Frustrating spins 1 on a 9-site fragment of the body-centred cubic lattice

All 9 sites have spin s = 1. H = Σ J Sᵢ·Sⱼ over 12 bonds:
J = 1 on 2–3, 2–4, 3–8, 4–9
J = −1 on 1–3, 1–4, 3–7, 4–7, 5–8, 6–9
J = x on 2–5, 2–6
As x rises from 0, bound the first point x* at which the ground state's total spin changes.

Bounds are rounded outwards (lower ones down, upper ones up), and the intercepts and slopes of the states' lines are rounded up. Percentages come from the printed bounds.

Write H = A + xB. For x ≤ 0, Lieb–Mattis applies to the sublattices {1,3,4,7} and {2,5,6,8,9}, of spins 4×1 = 4 and 5×1 = 5, so S = 1. Let E be the lowest energy with S = 1, and F that of the other 9 sectors. Certified diagonalization (0.6 s) gives, at x = 0:
S | multiplets | energy ≥ | slope ⟨B⟩ ≤
0 | 232 | −10.940 | 1.218
1 | 603 | −11.212 | 1.849
2 | 750 | −11.007 | 1.673
3 | 672 | −10.680 | 1.417
4 | 468 | −10.204 | 1.101
The 5 sectors left out have energy ≥ −9.528.

Split B into solvable pieces, with S(…) summing spins:
  S₂·S(5,6) ≥ −1×(2 + 1) = −3
So B ≥ −3. By Weyl, F ≥ −11.007 − 3x while E's state at x = 0 gives E ≤ −11.211 + 1.849x, so x* ≥ 0.204/4.849 ≥ 0.0420.

E and F are concave, so they lie above their chords and below their states' lines ⟨A⟩ + x⟨B⟩. The spin holds while one of E's lines is under F's chords, and has changed once one of F's lines is under E's chords. A coarse scan first finds the spin changed at x = 0.5, so start there.
x = 0.5: E ≥ −10.436 with line −10.772 + 0.673x, and F ≥ −10.468 (S = 2) with line −10.419 − 0.094x.
  −11.211 + 1.849x minus F's chord is −0.204 at 0 and 0.1815 at 0.5, so x* ≥ 0.5×0.204/0.3855 ≥ 0.26.
  −10.419 − 0.094x minus E's chord is 0.793 at 0 and −0.03 at 0.5, so x* ≤ 0.5×0.793/0.823 ≤ 0.49.
x = 0.4: E ≥ −10.538 with line −11.057 + 1.299x, and F ≥ −10.492 (S = 2) with line −10.715 + 0.561x.
  [0, 0.4] is safe: at worst, at 0.4, −10.537 < −10.492.
  −11.057 + 1.299x minus F's chord is −0.0454 at 0.4 and 0.0605 at 0.5, so x* ≥ 0.4 + 0.1×0.0454/0.1059 ≥ 0.442.
  −10.419 − 0.094x minus E's chord is 0.0814 at 0.4 and −0.03 at 0.5, so x* ≤ 0.4 + 0.1×0.0814/0.1114 ≤ 0.474.
x = 0.45: E ≥ −10.48 with line −10.945 + 1.037x, and F ≥ −10.471 (S = 2) with line −10.58 + 0.243x.
  [0.4, 0.45] is safe: at worst, at 0.45, −10.478 < −10.471.
  −10.945 + 1.037x minus F's chord is −0.00735 at 0.45 and 0.0415 at 0.5, so x* ≥ 0.45 + 0.05×0.00735/0.04885 ≥ 0.4575.
  −10.58 + 0.243x minus E's chord is 0.00935 at 0.45 and −0.0225 at 0.5, so x* ≤ 0.45 + 0.05×0.00935/0.03185 ≤ 0.4647.
x = 0.47: E ≥ −10.4597 with line −10.8837 + 0.9025x, and F ≥ −10.4675 (S = 2) with line −10.5185 + 0.1088x.
  −10.8837 + 0.9025x minus F's chord is −0.006575 at 0.45 and 0.007975 at 0.47, so x* ≥ 0.45 + 0.02×0.006575/0.01455 ≥ 0.4590.
  −10.5185 + 0.1088x minus E's chord is 0.01046 at 0.45 and −0.007664 at 0.47, so x* ≤ 0.45 + 0.02×0.01046/0.018124 ≤ 0.4616.
x = 0.46: E ≥ −10.4691 with line −10.9159 + 0.9716x, and F ≥ −10.4689 (S = 2) with line −10.5498 + 0.1762x.
  [0.45, 0.46] is safe: at worst, at 0.46, −10.46896 < −10.46890.
  −10.9159 + 0.9716x minus F's chord is −0.000064 at 0.46 and 0.008252 at 0.47, so x* ≥ 0.46 + 0.01×0.000064/0.008316 ≥ 0.4600.
  −10.5498 + 0.1762x minus E's chord is 0.000352 at 0.46 and −0.007286 at 0.47, so x* ≤ 0.46 + 0.01×0.000352/0.007638 ≤ 0.4605.

So 0.4600 ≤ x* ≤ 0.4605. The width is 0.11% of the lower end, and Weyl's bound reached 9.1% of that end. To first order in x, S = 0 would cross at (−10.94 + 11.212)/(1.849 − 1.218) ≈ 0.431. Classical spins start to cant near 0.333. Further diagonalization finds a ground state with S = 2 at x = 0.462 and 0.5; S = 3 at x = 1, 1.5, 2, 3, 5 and 10.